The scattering length of the potential e^(−r) + 10e^(−3r/2) in the s wave, bounded by its Born series

In the continuum in three dimensions, H = −∇² + g v(r) (ħ = 1, mass ½), with v(r) = e^(−r) + 10e^(−3r/2). At zero energy and ℓ = 0 the radial function R approaches 1 − a/r. How tightly do N Born terms confine a at g = −0.21 and g = 3, and what changes with v multiplied by e^(−r)?

Bounds are rounded outwards (lower ones down, upper ones up), as is the limit on the eigenvalues x, but coefficients in formulas go to the nearest. Percentages, except shares of μ, come from the printed numbers.

Expand r R = Σ(−g)ⁿfₙ from the free solution f₀ = r. Later orders are bounded and solve −fₙ₊₁″ = v fₙ with fₙ₊₁(0) = 0. Then a = m₀g − m₁g² + m₂g³ − …, with mₙ = fₙ₊₁(∞).

v f₀ = r e^(−r) + 10r e^(−3r/2)
f₁ = 214/27 − (2 + r)e^(−r) − (160/27 + 40r/9)e^(−3r/2)
m₀ = 214/27 ≈ 7.925926
v f₁ = 214e^(−r)/27 + 2140e^(−3r/2)/27 − (2 + r)e^(−2r) − (700/27 + 130r/9)e^(−5r/2) − (1600/27 + 400r/9)e^(−3r)
f₂ = 644647/24300 − 214e^(−r)/27 − 8560e^(−3r/2)/243 + (3/4 + r/4)e^(−2r) + (4048/675 + 104r/45)e^(−5r/2) + (800/81 + 400r/81)e^(−3r)
m₁ = 644647/24300 ≈ 26.52868
m₂ ≈ 97.62559, m₃ ≈ 364.1043, m₄ ≈ 1361.125, m₅ ≈ 5090.462, m₆ ≈ 19039.35

These are moments of a positive measure μ on the eigenvalues x of the Birman–Schwinger kernel K = √v (−∇²)⁻¹ √v, and a = ∫ g dμ/(1 + gx). Here Tr K = 49/9 ≈ 5.4444 and Tr K² = 11861/810 ≈ 14.643, which exceeds each x², so 0 < x < 1/0.26. For g > −0.26, Jensen's inequality for dμ shows that (214g/27)/(1 + 644647g/192600) is below a for repulsion and above it for attraction. For x dμ it gives a ≤ 214g/27 − (644647g²/24300)/(1 + 3.68000g). For (1 − 0.26x)dμ, whose mean is (m₁ − 0.26m₂)/(m₀ − 0.26m₁) ≈ 1.11431, it gives a ≥ 1.44798g/(1 + 1.11431g) + 6.47795g/(1 + 50g/13). With m₀m₂ − m₁² ≈ 70.002, m₀m₃ − m₁m₂ ≈ 295.99 and m₁m₃ − m₂² ≈ 128.45, the two-point Gauss rule sharpens the first formula to (214g/27 + 6.98398g²)/(1 + 4.22823g + 1.83497g²). Decimals are shown rounded, while these formulas, the Born sums and the bounds use unrounded ones. The tables use such rules for N moments, fixing nodes at the ends of the range as needed (Radau, Lobatto), and gaps are relative to a as found by direct integration.

At g = −0.21 the sector has no bound state, since 0.21 < 0.26:
N | Born sum | lower | upper | gap
1 | −1.664 | −8.66 | −1.66 | 99%
2 | −2.834 | −7.75 | −5.60 | 31%
3 | −3.738 | −7.48 | −6.81 | 9.5%
4 | −4.447 | −7.29 | −7.0284 | 3.7%
5 | −5.002 | −7.068 | −7.03700 | 0.44%
6 | −5.439 | −7.0391 | −7.0374112 | 0.024%
7 | −5.782 | −7.037453 | −7.03741930 | 0.00048%
Direct integration (uncertified) gives −7.03741950, so the four-term sum misses by 37% and the Gauss rule by 0.13%.

At g = 3 the series diverges, its radius being below m₀/m₁ ≈ 0.2988:
N | Born sum | lower | upper | gap
1 | 23.78 | 1.89 | 23.8 | 734%
2 | −215.0 | 2.15 | 4.74 | 87%
3 | 2421 | 2.55 | 3.95 | 47%
4 | −27070 | 2.86 | 3.66 | 27%
5 | 303700 | 2.885 | 3.037 | 5.1%
6 | −3407000 | 2.9783 | 3.030 | 1.7%
7 | 3.823×10⁷ | 2.9791 | 2.9870 | 0.26%
Direct integration (uncertified) gives 2.9852, so the upper bound has 84% of the slack at N = 4.

With v multiplied by e^(−r):
v f₀ = r e^(−2r) + 10r e^(−5r/2)
f₁ = 153/100 − (1/4 + r/4)e^(−2r) − (32/25 + 8r/5)e^(−5r/2)
m₀ = 153/100 = 1.53
v f₁ = 153e^(−2r)/100 + 153e^(−5r/2)/10 − (1/4 + r/4)e^(−4r) − (189/50 + 41r/10)e^(−9r/2) − (64/5 + 16r)e^(−5r)
f₂ = 4111349/2332800 − 153e^(−2r)/400 − 306e^(−5r/2)/125 + (3/128 + r/64)e^(−4r) + (5042/18225 + 82r/405)e^(−9r/2) + (96/125 + 16r/25)e^(−5r)
m₁ = 4111349/2332800 ≈ 1.762410
m₂ ≈ 2.217622, m₃ ≈ 2.825515
Now Tr K = 37/20 = 1.85 and Tr K² = 110569/64800 ≈ 1.7063, so 0 < x < 1/0.76. For g > −0.76, 0.275050g/(1 + 0.404142g) + 1.25495g/(1 + 25g/19) ≤ a ≤ 153g/100 − 1.76241g²/(1 + 1.25829g). At g = −0.21 that is −0.42729 ≤ a ≤ −0.42693, around the integrated −0.4270684, a gap of 0.084% instead of 9.5%. The Gauss rule (153g/100 + 0.449225g²)/(1 + 1.44551g + 0.215662g²) gives a ≤ −0.4270669. Numerically, the largest x is 1/0.7828 instead of 1/0.2674, and its share of μ 89% instead of 88%.